H₅⁴⁺ as a bow tie: a lower bound from the local energy, built term by term

An electron moves around these fixed nuclei, with positions (x, y, z) in bohr:
  1: charge 1 at (0, 0, 0)
  2: charge 1 at (3.13, 1.44, 0)
  3: charge 1 at (3.13, −1.44, 0)
  4: charge 1 at (−3.13, 1.44, 0)
  5: charge 1 at (−3.13, −1.44, 0)
E is the ground-state energy. In atomic units, without the constant repulsion between the nuclei, H = −∇²/2 + V, where V is the sum over the nuclei of −(charge)/(distance from the nucleus). Write Δ for ∇².
A variational calculation with many Gaussians gives E ≈ −1.7021 (computed). The task is to prove a lower bound without a basis set.

Terms that are alike share a coefficient, and are written as sums:
  Σ is over all the nuclei
  Σ_A is over nucleus 1
  Σ_B is over nuclei 2, 3, 4 and 5
  Σ_K is over the pairs (2, 3) and (4, 5), 2.9 apart
  Σ_L is over the pairs (1, 2), (1, 3), (1, 4) and (1, 5), 3.4 apart
  Σ_T is over the triples (1, 2, 3) and (1, 4, 5)
Inside a sum, a, b and d are the electron's distances from the first, second and third nucleus. So |∇a| = 1 and Δa = 2/a, and c = ∇a·∇b is the cosine of the angle between the directions to the two nuclei. Also r² = x² + y² + z².

The local energy of φ = exp(−S) is
  W = Hφ/φ = V + ΔS/2 − |∇S|²/2.
For any state ψ, integration by parts gives ⟨ψ|H − W|ψ⟩ = ∫|∇ψ − ψ∇φ/φ|²/2 ≥ 0, so E ≥ inf W (Barta's inequality). Here S must be finite inside the region. It may have cusps, but no kink across a surface, which would add a delta function to W. W is concave in the coefficients of S, so optimizing them is a convex problem with one constraint for each configuration, and only a few constraints are active. Adding a multiple of f to S changes W at the rate Δf/2 − ∇S·∇f. It can raise the best bound by at most its coefficient times the sum of these rates, weighted by the active constraints' Lagrange multipliers. Limits are for ε → 0⁺. Where W diverges, the constraint is that its leading coefficient is not negative, and the rates are those of that coefficient. The rates use the printed coefficients. Multipliers and optimized values are only computed. The multipliers add up to 1, apart from those where W diverges, and negligible ones are left out. “Proved” means that W ≥ the bound was verified for all configurations by interval arithmetic on boxes, with 1/r as a coordinate far away, and with each pole bounded through its coefficient. Proved bounds are rounded down, and the gaps and their percentages come from the bounds and E as printed.

Start with S = α Σ_A(a) + β Σ_B(a), a product of orbitals on all the nuclei. W's poles at the nuclei must not be negative, so α ≥ 1 and β ≥ 1. But far away all the ∇a are parallel, so |∇S|² tends to at least 25, and the best bound is only −25/2. S needs each cusp only near its own nucleus.

Each new term comes from a scan of simple ones, with additive constants sized from the variational calculation. Every candidate in turn is added, with all the coefficients roughly optimized, and one is picked by how close its bound comes to the computed E, with a penalty for a long formula. The other candidates shown are sampled afterwards, favouring those that gain, but leaving out any that beat it or nearly tie. Pairs of the candidates shown are tried too, though some may be skipped. A pair is kept only if it looks clearly better than those tried that include the term picked and have no tiny coefficient. The search also tries dropping a term that it added earlier. These tries are reported only when they are adopted.

Round 1. About 140 candidates are tried for a term γf, including these:
  f = z²/(0.5 + r²)², Δf = 2/(0.5 + r²)² − 28z²/(0.5 + r²)³ + 24r²z²/(0.5 + r²)⁴.
  f = Σ_A(a²/(1 + a)), Δf = Σ_A(6/(1 + a) − 6a/(1 + a)² + 2a²/(1 + a)³).
  f = ln(2 Σ_A(exp(−0.8a)) + Σ_B(exp(−0.8a))).
  f = 1/Σ(a), for which, with m for the sum, ∇m = Σ((1)∇a), Δm = Σ(2/a) and Δf = 2|∇m|²/m³ − Δm/m².
  f = Σ_T(ln(a + b + d)).
  f = Σ_A(a²/(5 + a)), Δf = Σ_A(6/(5 + a) − 6a/(5 + a)² + 2a²/(5 + a)³).
  f = Σ_L((a − b)²), Δf = Σ_L(12 − 4a/b − 4b/a − 4c).
With all the coefficients optimized again:
  f | best γ | bound
  z²/(0.5 + r²)² | no gain (meaning under about 1% of what is left to gain)
  Σ_A(a²/(1 + a)) | −5.5 | −2.99
  ln(2 Σ_A(exp(−0.8a)) + Σ_B(exp(−0.8a))) | −1.4 | −1.74
  1/Σ(a) | −560 | −5.92
  Σ_T(ln(a + b + d)) | 9.1 | −4.09
  Σ_A(a²/(5 + a)) | −5.4 | −2.30
  Σ_L((a − b)²) | −0.070 | −2.05
Keep ln(2 Σ_A(exp(−0.8a)) + Σ_B(exp(−0.8a))), so that S = α Σ_A(a) + β Σ_B(a) + γ ln(2 Σ_A(exp(−0.8a)) + Σ_B(exp(−0.8a))).
With γ = −1.44, β = 0.08 and α = −0.02, E ≥ −1.743 is proved, which leaves a gap of 0.041 to the computed E.
At the optimum, the active constraints are:
  (1) (0, 0, 0.9), 0.90 from nucleus 1: multiplier 0.95
  (2) (3.44, 1.58, 0), 0.34 from nucleus 2: multiplier 0.05

Round 2. About 130 candidates are tried for a term δf, including these:
  f = ln(Σ(exp(−a))), for which, with m for the sum, ∇m = Σ((−exp(−a))∇a), Δm = Σ((1 − 2/a) exp(−a)) and Δf = Δm/m − |∇m|²/m².
  f = Σ_L(ln(5 + (a − b)²)), Δf = Σ_L(4(a − b)/(a(5 + (a − b)²)) − 4(a − b)/(b(5 + (a − b)²)) + 4(1 − c)/(5 + (a − b)²) + 8(a − b)²(c − 1)/(5 + (a − b)²)²).
  f = 1/(0.5 + r²), Δf = 8r²/(0.5 + r²)³ − 6/(0.5 + r²)².
  f = Σ_L(1/(a + b)), Δf = Σ_L(−2/(a(a + b)²) − 2/(b(a + b)²) + 4(1 + c)/(a + b)³).
  f = Σ_L(a/(5 + b)), Δf = Σ_L(2/(a(5 + b)) − 2a/(b(5 + b)²) − 2c/(5 + b)² + 2a/(5 + b)³).
  f = ln(0.7 Σ_A(exp(−0.8a)) + Σ_B(exp(−0.8a))).
With all the coefficients optimized again:
  f | rates at (1), (2) | weighted sum | best δ | bound
  ln(Σ(exp(−a))) | 0.0966, −1.35 | 0.024 | 0.51 | −1.730
  Σ_L(ln(5 + (a − b)²)) | −0.17, −1.2 | −0.22 | −0.013 | −1.740
  1/(0.5 + r²) | 0.79, 0.051 | 0.75 | 0.014 | −1.736
  Σ_L(1/(a + b)) | 0.097, 0.12 | 0.098 | 0.098 | −1.735
  Σ_L(a/(5 + b)) | 0.021, −0.67 | −0.014 | −0.31 | −1.738
  ln(0.7 Σ_A(exp(−0.8a)) + Σ_B(exp(−0.8a))) | 0.13, −0.98 | 0.075 | 0.13 | −1.735
Keep ln(Σ(exp(−a))), so that S = α Σ_A(a) + β Σ_B(a) + γ ln(2 Σ_A(exp(−0.8a)) + Σ_B(exp(−0.8a))) + δ ln(Σ(exp(−a))).
With δ = 0.5, γ = −2.18, β = 0.093 and α = −0.103, E ≥ −1.731 is proved, which leaves a gap of 0.029.
At the optimum, the active constraints are:
  (1) (2.1, 0, 0.8), 1.9 from nuclei 2 and 3: multiplier 0.63
  (2) (0, 0, 1), 1.0 from nucleus 1: multiplier 0.27
  (3) (3.7, 1.8, 0), 0.67 from nucleus 2: multiplier 0.1
  (4) (ε, 0, 0), on nucleus 1: εW → α − 0.71γ − 0.887δ − 1 (to three digits), multiplier 0.15

Round 3. About 130 candidates are tried for a term ηf, including these:
  f = Σ_K(ln(5 + (a − b)²)), Δf = Σ_K(4(a − b)/(a(5 + (a − b)²)) − 4(a − b)/(b(5 + (a − b)²)) + 4(1 − c)/(5 + (a − b)²) + 8(a − b)²(c − 1)/(5 + (a − b)²)²).
  f = Σ_K(ln(a² + b²)), Δf = Σ_K(12/(a² + b²) − 4a²/(a² + b²)² − 4b²/(a² + b²)² − 8abc/(a² + b²)²).
  f = Σ_T(ln(a² + b² + d²)).
One more from the sample is left out, because its weighted sum of rates is unreliable.
With all the coefficients optimized again:
  f | rates at (1), (2), (3), (4) | weighted sum | best η | bound
  Σ_K(ln(5 + (a − b)²)) | 0.49, 0.26, −0.39, 0 | 0.34 | 0.020 | −1.7261
  Σ_K(ln(a² + b²)) | 0.40, −0.13, −0.80, 0 | 0.14 | 0.0074 | −1.7292
  Σ_T(ln(a² + b² + d²)) | 0.35, −0.079, −0.91, 0 | 0.11 | 0.015 | −1.7291
Keep Σ_K(ln(5 + (a − b)²)), so that S = α Σ_A(a) + β Σ_B(a) + γ ln(2 Σ_A(exp(−0.8a)) + Σ_B(exp(−0.8a))) + δ ln(Σ(exp(−a))) + η Σ_K(ln(5 + (a − b)²)).
With η = 0.02, δ = 0.47, γ = −2.15, β = 0.09 and α = −0.104, E ≥ −1.727 is proved, which leaves a gap of 0.025.
At the optimum, the active constraints are:
  (1) (0, 0.57, 0.79), 0.97 from nucleus 1: multiplier 0.64
  (2) (2.15, 0.78, 0.65), 1.3 from nucleus 2: multiplier 0.27
  (3) (3.55, 1.83, 0), 0.57 from nucleus 2: multiplier 0.09
  (4) (ε, 0, 0), on nucleus 1: εW → α − 0.71γ − 0.887δ − 1 (to three digits), multiplier 0.079

Round 4. About 120 candidates are tried for a term ζf, including these:
  f = Σ_B(a²/(5 + a)), Δf = Σ_B(6/(5 + a) − 6a/(5 + a)² + 2a²/(5 + a)³).
  f = Σ_L((a − b)³), Δf = Σ_L(−6a²/b + 30a + 6b²/a − 30b − 12ac + 12bc).
  f = Σ_A(1/(0.5 + a²)), Δf = Σ_A(8a²/(0.5 + a²)³ − 6/(0.5 + a²)²).
  f = x²/(2 + r²)², Δf = 2/(2 + r²)² − 28x²/(2 + r²)³ + 24r²x²/(2 + r²)⁴.
With all the coefficients optimized again:
  f | rates at (1), (2), (3), (4) | weighted sum | best ζ | bound
  Σ_B(a²/(5 + a)) | 0.16, 0.55, −2.0, 0 | 0.071 | 0.080 | −1.7231
  Σ_L((a − b)³) | −45, 14, −50, 140 | −18 | −0.000091 | −1.7253
  Σ_A(1/(0.5 + a²)) | 0.80, 0.053, 0.043, 0 | 0.53 | 0.0065 | −1.7244
  x²/(2 + r²)² | 0.11, −0.016, 0.021, 0 | 0.068 | 0.11 | −1.7220
Keep x²/(2 + r²)², so that S = α Σ_A(a) + β Σ_B(a) + γ ln(2 Σ_A(exp(−0.8a)) + Σ_B(exp(−0.8a))) + δ ln(Σ(exp(−a))) + η Σ_K(ln(5 + (a − b)²)) + ζx²/(2 + r²)².
With ζ = 0.1, η = 0.024, δ = 0.4, γ = −2.08, β = 0.097 and α = −0.12, E ≥ −1.7228 is proved, which leaves a gap of 0.021.

So far, S = −0.12 Σ_A(a) + 0.097 Σ_B(a) − 2.08 ln(2 Σ_A(exp(−0.8a)) + Σ_B(exp(−0.8a))) + 0.4 ln(Σ(exp(−a))) + 0.024 Σ_K(ln(5 + (a − b)²)) + 0.1x²/(2 + r²)²
gives E ≥ −1.7228. The gap is 1.2% of the binding energy, −E.

The search went further. Those steps are left out, as each gained little or was not proved, but they did lead to a better bound. The best one proved is E ≥ −1.7178, which leaves a gap of 0.016, and comes from
  S = −0.137 Σ_A(a) + 0.103 Σ_B(a) − 2.14 ln(2 Σ_A(exp(−0.8a)) + Σ_B(exp(−0.8a))) + 0.43 ln(Σ(exp(−a))) + 0.017 Σ_K(ln(5 + (a − b)²)) + 0.09x²/(2 + r²)² + 0.06 Σ_K((a − b)²/(a + b)²) + 0.02 ln(Σ(1/(1 + a²))).